Bounding H² instead of H: an Ising–XXZ model on a triangle

Each site has a spin ½ with Pauli matrices X, Y, Z, and a string is a product of these. Enclose the lowest eigenvalue E₀ of
  (a) H = −Z₁Z₂ − 2Z₁Z₃ − 2Z₂Z₃ + 3X₁X₃ + 3Y₁Y₃
  (b) H = Z₁Z₂ + Z₁Z₃ + 2Z₂Z₃ + 2X₁X₃ + 2Y₁Y₃
  (c) H = Z₁Z₂ + Z₁Z₃ + Z₂Z₃ + X₂X₃ + Y₂Y₃

Bounds, including intermediate ones, are rounded outwards (lower ones down, upper ones up). Percentages come from the rounded numbers as printed.

(a) A sum Σ aP of mutually anticommuting strings squares to Σ a², so it is at least −√(Σ a²). Splitting the terms into such groups,
  −Z₁Z₂ + 3X₁X₃ ≥ −√(1 + 9) = −√10
  −2Z₂Z₃ + 3Y₁Y₃ ≥ −√(4 + 9) = −√13
  −2Z₁Z₃ ≥ −2
and E₀ ≥ −2 − √10 − √13 ≥ −8.7679.

In H², only commuting pairs leave cross terms:
  2(−Z₁Z₂)(−2Z₁Z₃) = 4Z₂Z₃
  2(−Z₁Z₂)(−2Z₂Z₃) = 4Z₁Z₃
  2(−2Z₁Z₃)(−2Z₂Z₃) = 8Z₁Z₂
  2(−2Z₁Z₃)(3X₁X₃) = 12Y₁Y₃
  2(−2Z₁Z₃)(3Y₁Y₃) = 12X₁X₃
  2(3X₁X₃)(3Y₁Y₃) = −18Z₁Z₃
So H² = 27 + 4Z₂Z₃ − 14Z₁Z₃ + 8Z₁Z₂ + 12Y₁Y₃ + 12X₁X₃. Shifting H cancels Z₁Z₃: (H − 7/2)² = 157/4 + 18Z₂Z₃ + 15Z₁Z₂ − 9Y₁Y₃ − 9X₁X₃.

Grouping again,
  15Z₁Z₂ − 9X₁X₃ ≤ √(225 + 81) = 3√34
  18Z₂Z₃ − 9Y₁Y₃ ≤ √(324 + 81) = 9√5
Thus (H − 7/2)² ≤ 157/4 + 9√5 + 3√34 and E₀ ≥ −5.2675.

Squaring once more helps. B = (H − 7/2)² − 157/4 has B² = 711 + 378Z₁Z₃, where
  378Z₁Z₃ ≤ 378
so B ≤ 33 and E₀ ≥ −5.

For an upper bound, take the state (unnormalized, with Z = 1 on ↑):
  |↑↑↑⟩ on sites 1, 2 and 3, with ⟨X₁X₃⟩ = ⟨Y₁Y₃⟩ = 0, ⟨Z₁Z₂⟩ = ⟨Z₁Z₃⟩ = ⟨Z₂Z₃⟩ = 1
This gives ⟨H⟩ = −1 − 2 − 2 = −5. The bounds meet, so E₀ = −5.

(b) Grouping the terms,
  Z₁Z₂ + 2X₁X₃ ≥ −√(1 + 4) = −√5
  2Z₂Z₃ + 2Y₁Y₃ ≥ −√(4 + 4) = −2√2
  Z₁Z₃ ≥ −1
and E₀ ≥ −1 − 2√2 − √5 ≥ −6.0645.

The cross terms are
  2(Z₁Z₂)(Z₁Z₃) = 2Z₂Z₃
  2(Z₁Z₂)(2Z₂Z₃) = 4Z₁Z₃
  2(Z₁Z₃)(2Z₂Z₃) = 4Z₁Z₂
  2(Z₁Z₃)(2X₁X₃) = −4Y₁Y₃
  2(Z₁Z₃)(2Y₁Y₃) = −4X₁X₃
  2(2X₁X₃)(2Y₁Y₃) = −8Z₁Z₃
So H² = 14 + 2Z₂Z₃ − 4Z₁Z₃ + 4Z₁Z₂ − 4Y₁Y₃ − 4X₁X₃. Shifting H cancels Z₂Z₃: (H − 1/2)² = 57/4 − 5Z₁Z₃ + 3Z₁Z₂ − 6Y₁Y₃ − 6X₁X₃.

Grouping again,
  3Z₁Z₂ − 6X₁X₃ ≤ √(9 + 36) = 3√5
  −5Z₁Z₃ − 6Y₁Y₃ ≤ 11 (term by term)
Thus (H − 1/2)² ≤ 101/4 + 3√5 and E₀ ≥ −5.1532.

Squaring once more helps. B = (H − 1/2)² − 57/4 has B² = 106 − 30Z₂Z₃ − 60X₁X₃ − 60Y₁Y₃ − 72Z₁Z₃, where
  −30Z₂Z₃ − 60Y₁Y₃ ≤ √(900 + 3600) = 30√5
  −60X₁X₃ − 72Z₁Z₃ ≤ 132 (term by term)
so B ≤ 17.4666 and E₀ ≥ −5.1318.

For an upper bound, take the state:
  3|↑↓↓⟩ − 4|↓↓↑⟩ on sites 1, 2 and 3, with ⟨X₁X₃⟩ = ⟨Y₁Y₃⟩ = −24/25, ⟨Z₁Z₂⟩ = 7/25, ⟨Z₁Z₃⟩ = −1, ⟨Z₂Z₃⟩ = −7/25
This gives ⟨H⟩ = 7/25 − 1 + 2·(−7/25) + 2·(−24/25) + 2·(−24/25) = −5.12.

Hence −5.1318 ≤ E₀ ≤ −5.12, a gap of 0.23% of the trial energy's depth below the spectrum's mean (at 0). Numerically (uncertified) E₀ ≈ −5.1231, so the lower bound has 74% of the slack.

(c) Grouping the terms,
  Z₁Z₂ + X₂X₃ ≥ −√(1 + 1) = −√2
  Z₁Z₃ + Y₂Y₃ ≥ −√(1 + 1) = −√2
  Z₂Z₃ ≥ −1
and E₀ ≥ −1 − 2√2 ≥ −3.8285.

The cross terms are
  2(Z₁Z₂)(Z₁Z₃) = 2Z₂Z₃
  2(Z₁Z₂)(Z₂Z₃) = 2Z₁Z₃
  2(Z₁Z₃)(Z₂Z₃) = 2Z₁Z₂
  2(Z₂Z₃)(X₂X₃) = −2Y₂Y₃
  2(Z₂Z₃)(Y₂Y₃) = −2X₂X₃
  2(X₂X₃)(Y₂Y₃) = −2Z₂Z₃
So H² = 5 + 2Z₁Z₃ + 2Z₁Z₂ − 2Y₂Y₃ − 2X₂X₃. Shifting H cancels Z₁Z₃ and Z₁Z₂: (H − 1)² = 6 − 2Z₂Z₃ − 4Y₂Y₃ − 4X₂X₃.

Grouping again,
  −4X₂X₃ − 2Z₂Z₃ − 4Y₂Y₃ ≤ 10 (term by term)
Thus (H − 1)² ≤ 16 and E₀ ≥ −3.

For an upper bound, take the uniform mixture with X₂X₃ = Y₂Y₃ = −1. Only products of the fixed strings have nonzero means, so ⟨Z₁Z₂⟩ = ⟨Z₁Z₃⟩ = 0, ⟨Z₂Z₃⟩ = −1. This gives ⟨H⟩ = −1 − 1 − 1 = −3. The bounds meet, so E₀ = −3.